Second-order bounds on the quadrupole moment Θ_zz of XeH₂

XeH₂ is linear, in the order H–Xe–H along z. It has Xe–H = 1.89 Å. Ĥ is the Coulomb Hamiltonian of 10 electrons (18 more are frozen) in 10 orbitals: 3σg² 2σu² 2πu⁴ 4σg² of Hartree–Fock (RHF) in def2-TZVP (whose core potential replaces a further 28 electrons, not counted in the labels), and the span of their 5 most occupied MP2 natural virtuals. Its rounded integrals define a finite-basis problem, not the continuum one. Energies are in Eh, with totals counted from E(RHF) = −329.223 Eh. The Fock levels are 3σg −1.074, 2σu −0.610, 2πu −0.507, 4σg −0.308, 3σu 0.163, 2πg 0.447 and 2δg 0.509. Percentages are uncertified weights of vectors in excitations i → a of the RHF determinant (only the largest are listed).

ψ is the lowest of 2552 ¹Ag states (in D₂h), and A is the quadrupole moment Θ_zz, ½Σq(3z² − r²) over all charges q, about the centre of nuclear charge (in ea₀²). Operators are projected on these states. Enclose ⟨A⟩ in ψ with a width quadratic in the error of the trial states φ: configuration interaction truncated by excitation rank. A sharp floor under the second level may be used. Bounds are rounded outwards. Widths are taken from the printed bounds; other table entries, intermediate steps and diagnostics use unrounded values.

As exceptions, shares of the width and ratios quoted in the text come from the printed numbers. The bound s on the sine of φ's angle to ψ is rounded up.

The one-electron matrix of A has the rounded eigenvalues −13.55, −12.31, −1.62, −1.3 (×2), 0.24, 1.16 (×2), 1.77 (×2), and the nuclei and frozen electrons add 25.50. Filling the unrounded ones from either end with 5 pairs gives A₋ = −34.7 ≤ A ≤ A₊ = 37.7. The second ¹Ag level (47% 4σg² → 3σu²), rounded down, is β = 0.315. A verified Cholesky factorization of Ĥ − β plus a rank-one term proves that only ψ lies below it (this step needs the whole matrix, and is not timed below). Let E and a be the means in φ, r = (Ĥ − E)φ, σ = ‖r‖ and f = (A − a)φ. By Temple and Eckart, the sine of φ's angle to ψ is at most s = σ/√(σ² + (β − E)²).

For x ⊥ φ, subtracting [Ĥ, |x⟩⟨φ| − |φ⟩⟨x|] from A leaves ⟨A⟩ unchanged since ψ is an eigenstate (the hypervirial theorem). In φ, the mean becomes a′ = a − 2⟨r, x⟩ and the spread ρ = ‖f − Kx‖, where K is Ĥ − E projected off φ. Splitting ψ along and across φ then puts ⟨A⟩ between a′ ∓ 2sρ + s²(A∓ − a′ ∓ 2σ‖x‖), and solving Kx ≈ f removes the term linear in s.

CISDTQ5 has E = −0.0949 and σ = 0.01413, so s = 0.01413/√(0.01413² + 0.4099²) ≈ 0.0345. It has a = −4.1947, ‖f‖ = 7.313 and ⟨r, f⟩ = 0.000206. On f, K has mean 0.55172 and root mean square 0.58430, so the best multiple is x = (0.55172/0.58430²) f = 1.62 f, with ρ = 7.313×√(1 − (0.55172/0.58430)²) ≈ 2.41. With x minimizing ρ among m vectors f, Kf, …:
m | ms | ρ | ‖x‖ | a′ | 2sρ | lower | upper
0 | – | 7.31 | 0 | −4.1947 | 0.504 | −4.8 | −3.6
1 | 35 | 2.41 | 11.8 | −4.1954 | 0.166 | −4.40 | −3.97
2 | 58 | 1.31 | 13.7 | −4.1920 | 0.0902 | −4.32 | −4.05
4 | 96 | 0.503 | 14.7 | −4.1938 | 0.0346 | −4.27 | −4.10
8 | 150 | 0.0297 | 15.0 | −4.1931 | 0.00205 | −4.232 | −4.140
16 | 240 | 0.000138 | 15.0 | −4.1931 | 9.50×10⁻⁶ | −4.230 | −4.142

At m = 8 the bounds are −4.1931 − 0.00205 − 0.00119×(30.51 + 0.42) and −4.1931 + 0.00205 + 0.00119×(41.89 + 0.42). The two terms in ρ are then 4.5% of the width, against 84% at m = 0. The last x is 80% 2σu → 3σu and 11% 4σg² → 3σu², and its largest contributions to a′ − a are 0.00050 (2σu 2πu³ 4σg² → 3σu² 2πg 2δg³), 0.00037 (2σu² 2πu² 4σg² → 3σu² 2πg² 2δg²) and 0.00029 (2πu⁴ 4σg² → 3σu² 2δg⁴).

Diagonalization gives −4.1930, from which these errors are counted. Each row uses the first m within 15% of its best width, and the last column divides its width by 1.17, the distance from RHF's −5.36 to the uncertified true −4.19 (A₋ or A₊ marks a bound no better than that):
φ | dimension | σ | s | error of a | of the last a′ | width at m = 0 | m used | lower | upper | relative width
RHF | 1 | 0.358 | 0.752 | −1.2 | 0.47 | 65 | 0 | −34 | 31 | 56
CISD | 58 | 0.121 | 0.288 | −0.16 | 0.00078 | 16 | 4 | −7.5 | 0.0 | 6.4
CISDT | 270 | 0.104 | 0.250 | −0.12 | −0.0025 | 12 | 4 | −6.7 | −1.0 | 4.9
CISDTQ | 889 | 0.0227 | 0.0554 | −0.0036 | −8.2×10⁻⁵ | 2.0 | 8 | −4.30 | −4.05 | 0.21
CISDTQ5 | 1663 | 0.0141 | 0.0345 | −0.0018 | −7.2×10⁻⁵ | 1.2 | 8 | −4.232 | −4.140 | 0.079
CISDTQ56 | 2282 | 0.00181 | 0.00442 | −2.6×10⁻⁵ | −1.0×10⁻⁶ | 0.14 | 16 | −4.1936 | −4.1921 | 0.0013

For RHF the commutator gains less than 15%. From CISD to CISDTQ56, s falls 65-fold, the plain width 110-fold and the corrected one 5000-fold. The RHF value, −5.35533, is first excluded by CISDTQ, and CISDTQ56 proves that correlation in this space raises ⟨A⟩ by 1.1617 to 1.1633 ea₀². ⟨A⟩ is negative, as CISDT is the first to prove. Of the uncertified shift, 1.17, changes of occupation (chiefly 2πu −0.051, 4σg −0.112, 3σu +0.122, 2πg +0.032 and 2δg +0.032) supply 0.22. The other 0.95 is off-diagonal, A_pq times the density matrix, with its largest term from 2σu–3σu (2×5.65×0.0842 ≈ 0.95).